Ground-state phase diagram of the Ising model on the chain

The infinite chain has a site at every integer x, and R is the distance between two sites. Each site has a spin σ = ±1, and H = Σ J σᵢσⱼ, counting each pair once, with couplings labelled by symmetry class.

class | R² | example | pairs per site
1 | 1 | 0 to 1 | 1
2 | 4 | 0 to 2 | 1
3 | 9 | 0 to 3 | 1
4 | 16 | −3 to 1 | 1

Bound the ground-state energy per site, E₀, for all real J₁, J₂, J₃ and J₄.

With spatial averages C = ⟨σᵢσⱼ⟩, the energy per site is E = J₁C₁ + J₂C₂ + J₃C₃ + J₄C₄. An inequality that holds in every state of a small cluster can be averaged over all the cluster's symmetry images. That makes it a linear constraint on these moments in any configuration, periodic or not. Below, a, b, c, … are the values on a cluster's sites, in order, and brackets give the classes of their pairs.

On the straight row a at 0, b at 1, c at 2 [ab, bc in class 1; ac in 2], ⟨(a−b+c)²⟩ = 3 − 4C₁ + 2C₂ ≥ 1, as the sum is odd, so L₁ = 1 − 2C₁ + C₂ ≥ 0.
On the straight row a at 0, b at 1, c at 3 [ab in 1; bc in 2; ac in 3], (a−b+c)² ≥ 1 gives L₂ = 1 − C₁ − C₂ + C₃ ≥ 0.
On the straight row −3, 0, 1 [bc in 1; ab in 3; ac in 4], (a−b+c)² ≥ 1 gives L₃ = 1 − C₁ − C₃ + C₄ ≥ 0.
On the sites of L₃, (a+b−c)² ≥ 1 gives L₄ = 1 − C₁ + C₃ − C₄ ≥ 0.
On the straight row −2, 0, 2 [ab, bc in 2; ac in 4], (a−b+c)² ≥ 1 gives L₅ = 1 − 2C₂ + C₄ ≥ 0.
On the sites of L₅, (a+b+c)² ≥ 1 gives L₆ = 1 + 2C₂ + C₄ ≥ 0.
On the sites of L₂, (a+b−c)² ≥ 1 gives L₇ = 1 + C₁ − C₂ − C₃ ≥ 0.
On the sites of L₃, (b+c−a)² ≥ 1 gives L₈ = 1 + C₁ − C₃ − C₄ ≥ 0.
On the sites of L₃, (a+b+c)² ≥ 1 gives L₉ = 1 + C₁ + C₃ + C₄ ≥ 0.
On the sites of L₁, (a+b+c)² ≥ 1 gives L₁₀ = 1 + 2C₁ + C₂ ≥ 0.
On the straight row a at −1, b at 0, c at 1, d at 2, e at 3 [ab, bc, cd, de in 1; ac, bd, ce in 2; ad, be in 3; ae in 4], ⟨(a−b+c−d+e)²⟩ = 5 − 8C₁ + 6C₂ − 4C₃ + 2C₄ ≥ 1, so L₁₁ = 2 − 4C₁ + 3C₂ − 2C₃ + C₄ ≥ 0.
On the sites of L₁₁, ⟨(a+b+c+d+e)²⟩ = 5 + 8C₁ + 6C₂ + 4C₃ + 2C₄ ≥ 1, so L₁₂ = 2 + 4C₁ + 3C₂ + 2C₃ + C₄ ≥ 0.

These enclose a polytope with 7 vertices. As E is linear, its least value at a vertex bounds E₀ from below.

vertex | k with Lₖ = 0 | C₁ | C₂ | C₃ | C₄ | E
I | 1, 2, 3, 4, 5, 7, 8, 11 | 1 | 1 | 1 | 1 | J₁ + J₂ + J₃ + J₄
II | 2, 4, 5, 7, 8, 9, 10, 12 | −1 | 1 | −1 | 1 | J₂ + J₄ − J₁ − J₃
III | 3, 6, 7, 8, 10, 11 | −1/3 | −1/3 | 1 | −1/3 | (3J₃ − J₁ − J₂ − J₄)/3
IV | 1, 4, 6, 8, 10, 11, 12 | 0 | −1 | 0 | 1 | J₄ − J₂
V | 1, 2, 4, 6, 9, 12 | 1/3 | −1/3 | −1 | −1/3 | (J₁ − J₂ − 3J₃ − J₄)/3
VI | 1, 2, 3, 5, 6, 9, 11 | 1/2 | 0 | −1/2 | −1 | (J₁ − J₃ − 2J₄)/2
VII | 3, 5, 6, 7, 9, 10, 12 | −1/2 | 0 | 1/2 | −1 | (J₃ − J₁ − 2J₄)/2

Periodic structures realize these:
I: σ = +1 everywhere.
II: σ = −1 only where x ≡ 0 mod 2 (2-site cell).
III: σ = −1 only where x ≡ 0 mod 3 (3-site cell).
IV: σ = −1 only where x ≡ 0, 1 mod 4 (4-site cell).
V: σ = −1 only where x ≡ 0, 1, 2 mod 6 (6-site cell).
VI: σ = −1 only where x ≡ 0, 1, 2, 3 mod 8 (8-site cell).
VII: σ = −1 only where x ≡ 0, 1, 3, 6 mod 8 (8-site cell).

As all 7 are realized, the bound is always exact. A realized vertex is a ground state wherever no adjacent vertex (in brackets) is lower, for example:
V: J₁ + 2J₂ + 3J₃ + 2J₄ ≥ 0 (I), J₂ + J₄ ≥ J₁ (II), 3J₃ + 4J₄ ≥ J₁ + 2J₂ (IV), J₁ + 2J₂ + 3J₃ ≥ 4J₄ (VI), 2J₂ + 9J₃ ≥ 5J₁ + 4J₄ (VII).
VI: J₁ + 2J₂ + 3J₃ + 4J₄ ≥ 0 (I), 2J₂ + 4J₄ ≥ 3J₁ + J₃ (II), 9J₃ + 4J₄ ≥ 5J₁ + 2J₂ (III), J₃ + 4J₄ ≥ J₁ + 2J₂ (IV), 4J₄ ≥ J₁ + 2J₂ + 3J₃ (V), J₃ ≥ J₁ (VII).
VII: 3J₁ + 2J₂ + J₃ + 4J₄ ≥ 0 (I), 2J₂ + 4J₄ ≥ J₁ + 3J₃ (II), J₁ + 3J₃ + 4J₄ ≥ 2J₂ (III), J₁ + 4J₄ ≥ 2J₂ + J₃ (IV), 5J₁ + 4J₄ ≥ 2J₂ + 9J₃ (V), J₁ ≥ J₃ (VI).

The last table starts from the box in which each moment has its own range, and admits the Lₖ by cluster size. It counts the region's vertices and those that a structure realizes. The searches whose results were kept took 0.01 s, with candidate clusters and inequalities already listed.

inequalities | vertices | realized | relative volume
none | 16 | 2 | 12.0
up to 3 sites | 9 | 7 | 1.20
up to 5 sites | 7 | 7 | 1.00